Cutting a C₁₄H₁₂ hydrocarbon with two hexagons into fragments: lower bounds in the Hubbard model

The molecule is C₁₄H₁₂, with the SMILES C=CC=C1C=CC(=C)C2=CC=CC=C12. Its 14 carbons, numbered in that order, have one π orbital each, and the 15 bonds are 1–2–…–8, 9–10–11–12–13–14, 4–14, 7–9 and 9–14. The Hamiltonian is H = −t Σ hᵢⱼ + U Σ nᵢ↑nᵢ↓, where hᵢⱼ = Σσ (c†ᵢσ cⱼσ + h.c.) hops along a bond. Here t = 1 and U = 3, so energies are in units of t.

We bound E₀, the lowest energy of this finite lattice model with 14 π electrons, using interacting pieces of at most six atoms.

Bounds are rounded outwards (lower ones down, upper ones up), unless marked “about”. Gaps and percentages come from the printed numbers.

From above, the best determinant found, which breaks spin symmetry with |n↑ − n↓| up to 0.81, gives −8.770 and a matrix-product state of bond dimension 200 gives E₀ ≤ −10.229, with a hopping energy of −16.1. For a lower bound, put xᵢ = nᵢ − 1 and qᵢ = xᵢ²/2. Since Σxᵢ = 0, the on-site terms equal 3Σqᵢ. If H is cut into pieces, E₀ is at least the sum of their lowest eigenvalues, each taken over all electron numbers N and spins S (Anderson's bound).

Start with the stars (an atom and its neighbours). A piece that lies inside a larger one is dropped. Each term is shared equally among those of the 12 pieces that contain it. Like pieces share a row.

piece | how many | N, S | energy ≥
−h₁₂ − (1/2)h₂₃ + 3q₁ + (3/2)q₂ + q₃ | 1 | 3, 1/2 | −1.3378
−(1/2)(h₂₃ + h₃₄) + (3/2)q₂ + q₃ + (3/4)q₄ | 1 | 3, 1/2 | −0.8921
−(1/2)(h₃₄ + h₄₅ + h₄,₁₄) + q₃ + q₅ + (3/4)(q₄ + q₁₄) | 2 | 4, 1 | −1.2426
−(1/2)(h₄₅ + h₅₆) + (3/4)q₄ + q₅ + q₆ | 3 | 3, 1/2 | −0.9389
−(1/2)(h₄,₁₄ + h₉,₁₄ + h₁₃,₁₄) + (3/4)(q₄ + q₉ + q₁₄) + q₁₃ | 1 | 4, 1 | −1.2667
−(1/2)(h₅₆ + h₆₇) + q₅ + q₆ + q₇ | 3 | 3, 1/2 | −0.9101
−(1/2)(h₆₇ + h₇₉) − h₇₈ + q₆ + q₇ + 3q₈ + (3/4)q₉ | 1 | 4, 1 | −1.6183

So E₀ ≥ −1.3378 − 0.8921 − 2×1.2426 − 3×0.9389 − 1.2667 − 3×0.9101 − 1.6183 = −13.1471. The pieces' ground states disagree: ⟨h₆₇⟩ is 0.79 in {6, 7, 8, 9} but 1.30 in {5, 6, 7} (the trial state has 0.84), and ⟨q₉⟩ is 0.063 in {6, 7, 8, 9} but 0.199 in {7, 9, 10, 14} (the trial state has 0.163). Moving a little of a term to the piece where it contributes the higher energy raises the sum.

The next table tunes the shares, then adds a free-electron piece that spans the whole graph (its minimum is −Σ|one-electron levels|), and then lets overlapping pieces trade terms Sᵢ·Sⱼ, xᵢxⱼ and longer hops that cancel in the sum. A linking piece is a bond that those rings miss, with its neighbours if that makes at most six.

pieces | how many | atoms in each | equal | tuned | free piece | trades | gap/hopping energy | seconds
bonds | 15 | 2 | −21.38 | −21.29 | −15.66 | −15.66 | 34% | 2.7
stars | 12 | 3–4 | −13.15 | −11.79 | −11.79 | −11.74 | 9.4% | 4.3
connected triples | 20 | 3 | −14.40 | −13.33 | −12.78 | −12.72 | 15% | 9.1
hexagons with linking pieces | 5 | 4–6 | −12.60 | −11.54 | −11.47 | −11.29 | 6.6% | 9.9
connected sets of four | 31 | 4 | −14.62 | −11.54 | −11.54 | −11.18 | 5.9% | 32
bonds with all their neighbours | 13 | 4–6 | −13.10 | −11.36 | −11.36 | −10.94 | 4.4% | 30

For the bonds with all their neighbours, the three steps remove 61%, 0% and 15% of the equal shares' gap. The connected sets of four end above the hexagons with linking pieces, although the latter have up to six atoms. Without the free piece, the tuned bonds do worse than simply dropping U, which gives about −18.36.

Here is a whole certificate on the bonds with all their neighbours, with the shares from the column “tuned” rounded. Two pieces are left with no terms. A piece's slack is its mean in the trial state less its bound.

piece | copies | N, S | energy ≥ | slack
−(h₁₂ + h₂₃) − 0.3h₃₄ + 3(q₁ + q₂) + 2.3q₃ − 0.3q₄ | 1 | 4, 0 | −1.788 | 0.089
−0.6h₃₄ − 0.95h₄₅ − 0.45h₄,₁₄ − 0.5h₅₆ + 0.65q₃ + 2.95q₄ + 2.65q₅ + 0.5q₆ − 0.1q₁₄ | 1 | 5, 1/2 | −1.826 | 0.234
−0.1(h₃₄ + h₄,₁₄) − 0.05(h₄₅ + h₉,₁₄ + h₁₃,₁₄) + 0.05(q₃ + q₁₃) + 0.35q₄ + 0.4q₁₄ | 1 | 6, 0 | −0.251 | 0.041
−0.2(h₄,₁₄ + h₉,₁₀) − 0.15h₇₉ − 0.4h₉,₁₄ − 0.25h₁₃,₁₄ − 0.05q₇ + 1.1q₉ + 0.1(q₁₀ + q₁₃) + 1.25q₁₄ | 1 | 5, 1/2 or 7, 1/2 | −0.885 | 0.121
−0.25(h₄,₁₄ + h₉,₁₄) − 0.3h₁₂,₁₃ − 0.55h₁₃,₁₄ + 0.05q₉ + 0.25q₁₂ + 1.5q₁₃ + 1.55q₁₄ | 1 | 5, 1/2 | −1.031 | 0.138
−0.5h₅₆ − 0.9h₆₇ − 0.8h₇₈ − 0.4h₇₉ + 0.35q₅ + 2.55q₆ + 2.5q₇ + 2.4q₈ − 0.15q₉ | 1 | 4, 0 or 6, 0 | −1.906 | 0.137
−0.1(h₆₇ + h₉,₁₄) − 0.2h₇₈ − 0.25h₇₉ − 0.15h₉,₁₀ − 0.05q₆ + 0.6(q₇ + q₈) + 0.75q₉ | 1 | tie, 4 to 8 electrons | −0.590 | 0.062
−0.2(h₇₉ + h₉,₁₄) − 0.5h₉,₁₀ − 0.3h₁₀,₁₁ − 0.05q₇ + 1.4q₉ + 1.55q₁₀ + 0.3q₁₁ + 0.05q₁₄ | 1 | 4, 0 or 6, 0 | −0.892 | 0.127
−0.15h₉,₁₀ − 0.65h₁₀,₁₁ − 0.45h₁₁,₁₂ − 0.15q₉ + 1.35q₁₀ + 1.85q₁₁ + 0.5q₁₂ | 1 | 4, 0 | −1.051 | 0.109
−0.05h₁₀,₁₁ − 0.15h₁₁,₁₂ − 0.1h₁₂,₁₃ + 0.4q₁₁ + 0.5q₁₂ + 0.1q₁₃ | 1 | 4, 0 | −0.231 | 0.026
−0.4h₁₁,₁₂ − 0.6h₁₂,₁₃ − 0.15h₁₃,₁₄ + 0.45q₁₁ + 1.75q₁₂ + 1.25q₁₃ − 0.15q₁₄ | 1 | 4, 0 | −0.962 | 0.100

So E₀ ≥ −1.788 − 1.826 − 0.251 − 0.885 − 1.031 − 1.906 − 0.590 − 0.892 − 1.051 − 0.231 − 0.962 = −11.413. The slacks add up to 1.184, which is this certificate's gap, and 20% of that lies in the piece on {3, 4, 5, 6, 14}. The best entry in the table of all the cuts gives −10.94 ≤ E₀ ≤ −10.229.